Laser alignment of dibromostannane at 10 GW/cm²

Treat dibromostannane (SMILES [Br][SnH2][Br]) as a rigid rotor with polarizabilities 15.96, 12.32 and 10.72 Å³ along its principal axes of inertia a, b and c (B3LYP/def2-SVPD), in a linearly polarized, nonresonant laser. With no angular momentum about the polarization, a state is a function of the polarization's direction n = (x, y, z) in that frame. In GHz, with L = −i n×∇ on the unit sphere, rounded rotational constants, a coupling of 0.3163 per Å³·GW/cm² and an isotropic shift dropped,

H = 3.23 L_x² + 0.764 L_y² + 0.625 L_z² − 16.6x² − 5.1y².

Ignoring nuclear spin, bound the ground level E, the distance δ to the lowest level that is odd under n → −n, and the alignment ⟨x²⟩. All claims are about this model, not about experiment.

Bounds, including derived ones, are rounded outwards (lower ones down, upper ones up). Percentages come from the printed numbers.

Write X = x², Y = y² and Z = z², so that X + Y + Z = 1. Since ‖(iL_x − w·yz)ψ‖² ≥ 0, L_x² ≥ w(Z − Y) − w²YZ for any real w, and cyclically for the other axes. The choices w = (−0.284, 4, −3.78) give

3.23 L_x² ≥ −0.91732(Z − Y) − 0.26051888YZ,
0.764 L_y² ≥ 3.056(X − Z) − 12.224ZX,
0.625 L_z² ≥ −2.3625(Y − X) − 8.93025XY,

so H ≥ U ≈ −11.1815X − 6.5452Y − 3.9733Z − 0.2605YZ − 12.224ZX − 8.9303XY. A quadratic on a triangle is lowest at a corner, or at a stationary point of an edge or of the inside. The corners give −11.1815, −6.5452 and −3.9733, and the stationary points −11.6960 at (0.795, 0, 0.205) and −11.6977 at (0.76, 0.24, 0). Hence E ≥ −11.698, where the potential alone gives −16.6.

The table shows what each square is worth, with the other w's optimized again. If the w's add to zero, U is the local energy of the exponential of a quadratic form, as in Barta's method. Slack is the distance to the best upper bound below, −11.12555763, relative to the zero-point energy 5.47.

choice | bound | slack
all three free | −11.698 | 10%
sum zero: (−0.257, 4, −3.743) | −11.699 | 10%
without 3.23 L_x² | −11.714 | 11%
without 0.764 L_y² | −13.38 | 41%
without 0.625 L_z² | −12.85 | 32%

Here the third free parameter gains almost nothing over Barta's form.

From above, |x|³ has ⟨x²⟩ = 7/9 and energy 1.389·9/5 − 16.6·7/9 − 5.1/9, so E ≤ −10.977, too high by 2.7% of the zero-point energy. To converge, keep the spherical harmonics of one parity up to degree J (Ritz's upper bound), and among the rest replace the potential by −16.6. That lowers H and leaves only degree J + 2 coupled, while higher degrees lie above 0.625(J + 4)(J + 5) − 16.6.

J (even, odd) | E | odd level | δ | time
0, 1 | [−14.8, −7.2] | [−12.7, −9.5] | [−6, 6] | 10 ms
2, 3 | [−11.43, −10.74] | [−11.12, −11.00] | [−0.38, 0.43] | 10 ms
4, 5 | [−11.129, −11.115] | [−11.0824, −11.0809] | [0.032, 0.049] | 10 ms
6, 7 | [−11.125572, −11.125471] | [−11.0820704, −11.0820639] | [0.04340, 0.04351] | 20 ms
8, 9 | [−11.12555794, −11.12555763] | [−11.082069626, −11.082069612] | [0.0434880, 0.0434884] | 30 ms

This passes the three squares at J = 2. Without the laser δ would be 1.389, so it is now 0.031 of that. E is concave in the coefficient 16.6 of −x², with slope −⟨x²⟩. It is at least −10.97198 at 16.4 and −11.27953 at 16.8, and at most −11.12555 midway. So (−10.97198 + 11.12555)/0.2 ≤ ⟨x²⟩ ≤ (−11.12555 + 11.27953)/0.2, and the a axis of dibromostannane has 0.7678 ≤ ⟨x²⟩ ≤ 0.7699. The last Ritz state has means (0.769, 0.119, 0.112) for (X, Y, Z), uncertified.

Gaps and ratios use the printed bounds unless stated. Intermediate decimals and uncertified values are each rounded from full precision.